A donor in a parabolic wire and a parallel magnetic field

The confinement has ω_x = 0.1 and ω_y = 0.25, and B = 1 lies along z. In effective atomic units and without spin, H = ½(p + A)² + 0.005x² + 0.03125y² − 1/r, with A = (−(5/7)y, (2/7)x, 0). Enclose E, the lowest level with even parity under (x, y) → (−x, −y) and odd parity under z → −z, in the 3D continuum.

Bounds, including intermediate ones, are rounded outwards (lower ones down, upper ones up). Gaps and percentages come from the printed numbers.

Expanded, H = H₀ − 1/r with H₀ = ½p² + (449/9800)x² + (449/1568)y² + (2/7)x p_y − (5/7)y p_x. Its normal modes have Ω⁴ − 1.0725Ω² + 0.000625 = 0, or Ω = 0.024147 and 1.0353, and motion along z is free. So its spectrum in the sector starts at E₀ ≈ 0.5297.

By the diamagnetic inequality in the half-space z > 0, 0.245(p + A)² − 1/r ≥ −0.125/0.49. The rest of H is at least 0.2839, so E ≥ 0.0287. Giving 0.05p² to the attraction puts its level n = 2 at −0.125/0.1. Then H₀ − 0.05p² has Ω⁴ − 1.006Ω² + 4.376e-6 = 0, or Ω = 0.002086 and 1.003, so it's at least 0.5025. Together, E ≥ −0.7475. From above, the trial function r e^(−λr) with nℓ, m = 2p, 0 has ⟨H⟩ ≈ 0.5λ² − 0.5λ + 0.4983/λ², and λ = 1.2 gives E ≤ 0.4661.

To prove E ≥ ε, show that H − ε has no negative eigenvalue. For a share t of the kinetic energy, write H − ε = [t(p² + λ²)/2 − 1/r] + W. The bracket is diagonal in the Sturmians, which are Coulomb functions with the common exponent λ and ⟨1/r⟩ = 1. Its entries are tλn − 1, with n = radial nodes + ℓ + 1, so only the first few are negative. If W ≥ 0, then W ≥ WP(PWP)⁻¹PW for any projector P (Aronszajn), and with P on a few Sturmians that leaves a finite matrix. For one function φ, with w = ⟨s, Wφ⟩ on each Sturmian s, the determinant changes sign, so that one negative eigenvalue is lifted, if ⟨φ, Wφ⟩ + Σw²/(tλn − 1) < 0. Sturmians left out of a table have w = 0.

Take t = 0.105, λ = 3.5 and ε = −0.15. Then H₀ − 0.0525p² has Ω⁴ − 1.002745Ω² + 8.957270e-7 = 0, or Ω = 9.45133e-4 and 1.00137, so it's at least 0.50115. That is at least ε + tλ²/2 = 0.493125, so W ≥ 0. For the single Sturmian φ with nℓ, m = 2p, 0,
  Wφ = [6.265/r − 5.975 + (449/9800)x² + (449/1568)y² + (2/7)x p_y − (5/7)y p_x]φ.
The table has each operator's element between s and φ at λ = 1. By scaling, w is their sum with the weights −5.975/3.5 ≈ −1.7071, (449/9800)/3.5³ ≈ 0.0010686, (449/1568)/3.5³ ≈ 0.0066788, (2/7)/3.5 ≈ 0.081633 and (−5/7)/3.5 ≈ −0.20408, plus 6.265 for s = φ.
s (nℓ, m) | overlap | x² | y² | x p_y | y p_x | w | tλn − 1 | w²/(tλn − 1)
2p, 0 | 2 | 3 | 3 | 0 | 0 | 2.874 | −0.265 | −31.17
3p, 0 | −1 | −9/2 | −9/2 | 0 | 0 | 1.672 | 0.1025 | 27.27
4p, 0 | 0 | 9√10/10 | 9√10/10 | 0 | 0 | 0.02205 | 0.47 | 0.0010
4f, 2 | 0 | 2√3 | −2√3 | √3/2 | √3/2 | −0.1255 | 0.47 | 0.03351
4f, 0 | 0 | −6√10/5 | −6√10/5 | 0 | 0 | −0.02940 | 0.47 | 0.0018
4f, −2 | 0 | 2√3 | −2√3 | −√3/2 | −√3/2 | 0.08661 | 0.47 | 0.016
5p, 0 | 0 | −3√5/10 | −3√5/10 | 0 | 0 | −0.005197 | 0.8375 | 3.2e-5
5f, 2 | 0 | −√6/2 | √6/2 | 0 | 0 | 0.006871 | 0.8375 | 5.6e-5
5f, 0 | 0 | 3√5/5 | 3√5/5 | 0 | 0 | 0.01039 | 0.8375 | 1.3e-4
5f, −2 | 0 | −√6/2 | √6/2 | 0 | 0 | 0.006871 | 0.8375 | 5.6e-5
The last column and ⟨φ, Wφ⟩ = 2.874 add up to −0.97 < 0. That lifts the bracket's only negative entry, so E ≥ −0.15.

Now P takes all Sturmians with n ≤ N. The upper bound is Rayleigh–Ritz's in the same shells, with its own λ, and both are checked in interval arithmetic.
N | functions | λ | t | lower | upper | gap/binding | seconds, given λ
2 | 1 | 3.5 | 0.105 | −0.15 | 0.47 | 2.4 | 0.02
3 | 2 | 2.9 | 0.104 | 0.06 | 0.43 | 1.4 | 0.02
4 | 6 | 2.6 | 0.101 | 0.15 | 0.314 | 0.63 | 0.02
6 | 19 | 2.6 | 0.084 | 0.220 | 0.282 | 0.24 | 0.01
8 | 44 | 2 | 0.104 | 0.252 | 0.2736 | 0.083 | 0.03
11 | 110 | 2.5 | 0.077 | 0.2660 | 0.2706 | 0.018 | 0.04
15 | 280 | 2.5 | 0.076 | 0.26915 | 0.26972 | 0.0022 | 0.3
18 | 489 | 2.5 | 0.076 | 0.269544 | 0.269630 | 3.3e-4 | 1
With E₀ ≈ 0.5297405, the binding energy obeys 0.260110 ≤ E₀ − E ≤ 0.260197, and relative gaps use its lower end. The earlier lower bounds fall short of the best upper one by 93% (diamagnetic inequality), 391% (shared kinetic energy) and 161% (one-function projection). For a host like ZnSe (mass 0.16, permittivity 9) the energy unit is 53.8 meV, so this level lies about 14.0 meV below E₀ at 74.3 T.

Keeping only the lowest angular momenta, at N = 15 and the same λ, with t searched afresh:
max ℓ | its weight in ψ at N = 18 (uncertified) | lower | upper
1 | 0.8145 | −0.16 | 0.42
3 | 0.1508 | 0.215 | 0.304
5 | 0.0276 | 0.246 | 0.2794
7 | 0.0055 | 0.2614 | 0.2726
9 | 0.0012 | 0.2665 | 0.2706

The best Ritz function's moments (uncertified), with the first trial's in brackets, are ⟨1/r⟩ ≈ 0.418 (0.600), ⟨x²⟩ ≈ 1.01 (1.04), ⟨y²⟩ ≈ 0.728 (1.04), ⟨z²⟩ ≈ 8.58 (3.13) and ⟨L_z⟩ ≈ 0.0370 (0).

Other levels, bounded the same way:
sector | level | lower | upper | level − E ≥ | ≤
even m, even in z | 1 | −0.31236 | −0.31235 | −0.58199 | −0.58189
odd m, even in z | 1 | 0.09782 | 0.09785 | −0.17181 | −0.17169
odd m, odd in z | 1 | 0.3496 | 0.3522 | 0.0799 | 0.0827

Varying B:
B | E₀ | binding at least | at most
0.35 | 0.2475 | 0.22014 | 0.22017
0.7 | 0.3913 | 0.24367 | 0.24382
1 | 0.5297 | 0.26011 | 0.26020
1.4 | 0.7215 | 0.2769 | 0.2793